Whole electrons as constraints: HCS⁺ as the C–S bond stretches, (8e, 8o)

The model geometry is linear, with these bond lengths in Å: C–S 1.48; C–H 1.10. From there C–S is set to r = 1.48, 3, 3.7 and 4.7 Å, the pieces moving rigidly. At each point H is the Coulomb Hamiltonian of 8 electrons in the 8 active orbitals of a ¹A₁ CASSCF/def2-SVP solution, with 7 inner orbitals (5 a₁, 1 b₁, 1 b₂) kept full. This finite model is defined by its integrals in double precision, and its lower bounds say nothing about the continuum.

The active orbitals are rotated to diagonalize their Löwdin population on one side of the bond, A (C and H), assigned to A if that exceeds ½, and made natural within each side. At 4.7 Å, A has orbitals 1, 2, 3, 4 and 5 of these (C2v labels):
1 (a₁): σ(C–H); C 2s 45%, H 1s 39%
2 (a₁): σ on C; C 2p 56%, C 2s 40%
3 (b₁): C 2pπ
4 (b₂): C 2pπ
5 (a₁): σ*(C–H); H 1s 53%, C 2p 29%
6 (a₁): S 3pσ
7 (b₁): S 3pπ
8 (b₂): S 3pπ

E(r) is H's lowest singlet eigenvalue, in millihartree (mEh) from −435.600 hartree, and the stretching energy is E(4.7 Å) − E(1.48 Å). Do the density-matrix lower bounds share out fractions of an electron, and what does it buy to forbid that?

Energy bounds are rounded outwards (lower ones down, upper ones up). The gaps and percentages that follow come from the printed numbers.

⟨H⟩ is linear in the one- and two-electron density matrices (the moments), so its minimum under conditions that every state obeys is a lower bound, here certified in interval arithmetic. The minimizing moments are called the optimum. With annihilators a, occupations n = a†a and their total N, ⟨B†B⟩ ≥ 0 for any linear combination B of monomials aa (D), a†a† (Q) or a†a (G). For aaa (T1) or a†aa (T2), the three-electron terms cancel in ⟨B†B + BB†⟩ ≥ 0. The moments are spin-invariant, and obey the sum rules ⟨X(N − 8)⟩ = ⟨XS_z⟩ = 0 for X = 1 or a†a.

A count K, meaning a sum of occupations with integer coefficients, has integer eigenvalues, so ⟨(K − j)(K − j − 1)⟩ ≥ 0 for every whole j. This cut is linear in the moments. It says that if ⟨K⟩ has the fractional part f, then K's variance is at least f(1 − f), where G only asks for 0.

Full CI gives a numerically exact trial state Ψ, and a stretching energy of 305.606 mEh. Each lower bound below is followed by its gap to the trial energy, as a share of that. N_A counts the active electrons on A, and is listed by its mean and variance (rounded and uncertified). A ! marks a variance that no state could have.
r | E ≤ | N_A in Ψ | E ≥ by DQG | its N_A | E ≥ by DQG+T1+T2 | its N_A
1.48 Å | −0.027 | 4.578, 0.770 | −17.39 (5.7%) | 4.581, 0.723 | −1.056 (0.34%) | 4.579, 0.761
3 Å | 294.65 | 4.938, 0.082 | 250.6 (14%) | 4.695, 0.068 ! | 272.2 (7.3%) | 4.707, 0.055 !
3.7 Å | 303.953 | 4.995, 0.008 | 263.0 (13%) | 4.686, 0.009 ! | 276.4 (9.0%) | 4.695, 0.006 !
4.7 Å | 305.579 | 5.000, 0.000 | 259.7 (15%) | 4.668, 0.001 ! | 271.6 (11%) | 4.673, 0.000 !
So at 4.7 Å, DQG and DQG+T1+T2 share the charge between the sides as no state or mixture of states could.

At 4.7 Å, Ψ has the leading weights |21110111⟩ 0.986, |11111111⟩ 0.0063, |01112111⟩ 0.0053, |02111111⟩ 0.0014 (digits are occupations), and the mean occupations 1.98, 1.00, 1.00, 1.00, 0.02, 1.00, 1.00, 1.00. The DQG optimum has 1.95, 1.02, 0.83, 0.83, 0.03, 1.23, 1.05, 1.05. A search over coefficients 0 and ±1 now adds, at first one at a time, cuts that are violated by over 0.001 (n with no arrow counts both spins). Each line describes the optimum under the cuts above it, only the first few are shown, and a sum marked ≈ was taken before rounding. From DQG, each line's cut is the best of up to six tried, except an opening one for N_A.

From DQG, where E ≥ 259.7:
K = N_A = n₁ + n₂ + n₃ + n₄ + n₅ has the mean 1.949 + 1.025 + 0.831 + 0.831 + 0.032 ≈ 4.668 and, from its terms' variances and covariances, the variance 0.088 + 0.032 + 0.148 + 0.148 + 0.059 + 2(0.014 − 0.023 − 0.023 − 0.059 − 0.024 − 0.024 − 0.002 − 0.099 + 0.001 + 0.001) ≈ 0.001, below 0.668×0.332 = 0.222 (in Ψ, 5.000 and 0.000). Imposing ⟨(K − 4)(K − 5)⟩ ≥ 0 gives E ≥ 298.85, with 85% of the gap closed.
K = n₁↑ + n₃↓ + n₅↑ − n₁↓ − n₅↓ has the mean 0.4923 and the variance 0.2449, below 0.4923×0.5077 = 0.2499 (in Ψ, 0.5000 and 0.2699). Imposing ⟨K(K − 1)⟩ ≥ 0 gains next to nothing.

From DQG+T1+T2, where E ≥ 271.6:
K = N_A = n₁ + n₂ + n₃ + n₄ + n₅ has the mean 4.673 and the variance 0.000, below 0.673×0.327 = 0.220 (in Ψ, 5.000 and 0.000). Imposing ⟨(K − 4)(K − 5)⟩ ≥ 0 gives E ≥ 305.447, with 99.6% of the gap closed.

At 3 Å, the orbitals are 1 [σ(C–H), a₁], 2 [σ on C, a₁], 3 [C 2pπ, b₁], 4 [C 2pπ, b₂], 5 [σ*(C–H), a₁], 6 [S 3pπ, b₁], 7 [S 3pπ, b₂] and 8 [S 3pσ, a₁], with the first 5 on A. Ψ has the leading weights |21110111⟩ 0.883, |20110112⟩ 0.034, |21010211⟩ 0.018, |21100121⟩ 0.018, and the mean occupations 1.98, 0.99, 0.97, 0.97, 0.02, 1.03, 1.03, 1.01. The DQG optimum has 1.95, 1.13, 0.79, 0.79, 0.04, 1.16, 1.16, 0.99.

From DQG, where E ≥ 250.6:
K = N_A = n₁ + n₂ + n₃ + n₄ + n₅ has the mean 1.948 + 1.128 + 0.792 + 0.792 + 0.035 ≈ 4.695 and, from its terms' variances and covariances, the variance 0.093 + 0.145 + 0.175 + 0.175 + 0.063 + 2(0.023 − 0.028 − 0.028 − 0.064 − 0.059 − 0.059 − 0.009 − 0.079 + 0.006 + 0.006) ≈ 0.068, below 0.695×0.305 = 0.212 (in Ψ, 4.938 and 0.082). Imposing ⟨(K − 4)(K − 5)⟩ ≥ 0 gives E ≥ 263.5, with 29% of the gap closed.
K = n₁ + n₃ + n₄ + n₅↓ − n₂ − n₈ has the mean 1.625 and the variance 0.134, below 0.625×0.375 = 0.234 (in Ψ, 1.930 and 0.091). Imposing ⟨(K − 1)(K − 2)⟩ ≥ 0 gives E ≥ 263.7, with 30% of the gap closed so far.
K = n₂ + n₆ + n₇ + n₈ − n₁↓ has the mean 3.326 and the variance 0.163, below 0.326×0.674 = 0.220 (in Ψ, 3.067 and 0.074). Imposing ⟨(K − 3)(K − 4)⟩ ≥ 0 gives E ≥ 264.0, with 30% of the gap closed so far.
K = n₂ + n₅↓ + n₈ has the mean 2.083 and the variance 0.028, below 0.083×0.917 = 0.076 (in Ψ, 2.014 and 0.019). Imposing ⟨(K − 2)(K − 3)⟩ ≥ 0 gives E ≥ 264.2, with 31% of the gap closed so far.

From DQG+T1+T2, where E ≥ 272.2:
K = N_A = n₁ + n₂ + n₃ + n₄ + n₅ has the mean 4.707 and the variance 0.055, below 0.707×0.293 = 0.207 (in Ψ, 4.938 and 0.082). Imposing ⟨(K − 4)(K − 5)⟩ ≥ 0 gives E ≥ 284.99, with 57% of the gap closed.
K = n₁ + n₃ + n₄ + n₅ has the mean 3.822 and the variance 0.076, below 0.822×0.178 = 0.146 (in Ψ, 3.944 and 0.058). Imposing ⟨(K − 3)(K − 4)⟩ ≥ 0 gives E ≥ 286.54, with 64% of the gap closed so far.

The lower bounds after up to 48 such cuts each (at most 12 a round), with the share of each gap that the cut for N_A alone closes, and that all of them close (– if the search found none violated by over 0.001, or there was no gap):
r | DQG and cuts | N_A alone | all cuts | DQG+T1+T2 and cuts | N_A alone | all cuts
1.48 Å | −17.39 (5.7%) | – | – | −1.056 (0.34%) | – | –
3 Å | 264.4 (9.9%) | 29% (E ≥ 263.5) | 31% | 286.56 (2.6%) | 57% (E ≥ 284.99) | 64%
3.7 Å | 292.59 (3.7%) | 72% (E ≥ 292.30) | 72% | 302.845 (0.36%) | 95% (E ≥ 302.587) | 96%
4.7 Å | 299.07 (2.1%) | 85% (E ≥ 298.85) | 86% | 305.447 (0.043%) | 99.6% (E ≥ 305.447) | 99.6%

At 4.7 Å, DQG with cuts (9.0 s, the whole search included) is tighter than DQG+T1+T2 without (2.7 s). In this orbital space the stretching energy is at least 259.7 − (−0.027) = 259.727 mEh by DQG, and at least 305.447 − (−0.027) = 305.474 by DQG+T1+T2 and cuts.